Casimir inequalities for the spin-(½, 1) Heisenberg comb on a J₁–J₂ backbone

Each cell n ∈ ℤ has spins aₙ and bₙ of lengths ½ and 1 (ħ = 1), and

H = Σₙ [2 aₙ·aₙ₊₁ + aₙ·bₙ − 4 aₙ·aₙ₊₂].

Bound the ground-state energy per cell, e, in exact rationals by adding angular momenta.

Bounds and percentage ranges are rounded outwards (lower ends down, upper ends up). The gap and percentages come from the printed bounds.

Averaged over n, let x = ⟨aₙ·aₙ₊₁⟩, y = ⟨aₙ·bₙ⟩ and z = ⟨aₙ·aₙ₊₂⟩, so that e = 2x + y − 4z. A block here is two groups of spins, with one coupling inside each and one between them. The pairs in a group of total length A add up to [A(A + 1) − Σs(s + 1)]/2, and groups of lengths A ≥ B have a scalar product in [−B(A + 1), AB]. A block's lowest level is a linear inequality on the means, and a linear program combines these.

Single bonds give x ≥ −3/4, y ≥ −1 and z ≤ 1/4, so e ≥ −3/2 − 1 − 1 = −7/2 = −3.5.

Blocks of three spins:
- a₂·(a₁ + a₃) ≥ −½×(1 + 1), so x ≥ −1/2 (the last optimum had −3/4).
- a₁·(b₁ + a₂) ≥ −½×(3/2 + 1), so x + y ≥ −5/4 (was −7/4).
Then e = x + (x + y) − 4z ≥ −1/2 − 5/4 − 1 = −11/4 = −2.75. An optimal point is x = −1/2, y = −3/4, z = 1/4.

Blocks of four spins:
- a₂·(a₁ + b₂ + a₃) ≥ −½×(2 + 1), so 2x + y ≥ −3/2 (was −7/4).
Then e = (2x + y) − 4z ≥ −3/2 − 1 = −5/2 = −2.5. An optimal point is x = −1/4, y = −1, z = 1/4. Such blocks of five or six gain nothing in x, y and z alone.

All two-group blocks of up to six among nine consecutive spins (ordered a₁, b₁, a₂, …), with 13 unknowns, stay at −5/2.

From above, take products of blocks in which two groups at full length are coupled to their least total spin. The projection theorem gives the moments, and a bond between blocks has their product. Periods of 1, 2, 3 and 4 cells were searched.
- Single spins, repeated every two cells: point a₁, b₂ up and b₁, a₂ down. Then x = −1/4, y = −1/2 and z = 1/4, so e ≤ −2.
- Pairs: nothing lower was found.
- Up to five spins: nothing lower was found.

Numerically, locally translation-invariant density matrices on 9 spins certify e ≥ −2.341 (2 s for the best cluster tried), and a matrix-product state of bond dimension 32 certifies e ≤ −2.250 (1 s). The gap between the rational bounds −5/2 and −2 is 0.500, about 22% of |e| ≈ 2.250. By the numerical bounds, the rational lower bound's own error is 31 to 50% of that gap.

The matrix-product state has x = −0.3473, y = −0.6339 and z = 0.2305 (uncertified). Its excess over −5/2, which includes its own error, is the sum of each inequality's slack times its multiplier:

inequality | slack | multiplier | product
2x + y ≥ −3/2 | 0.1715 | 1 | 0.1715
z ≤ 1/4 | 0.0195 | 4 | 0.0780

These products, from the rounded means, add up to 0.2495.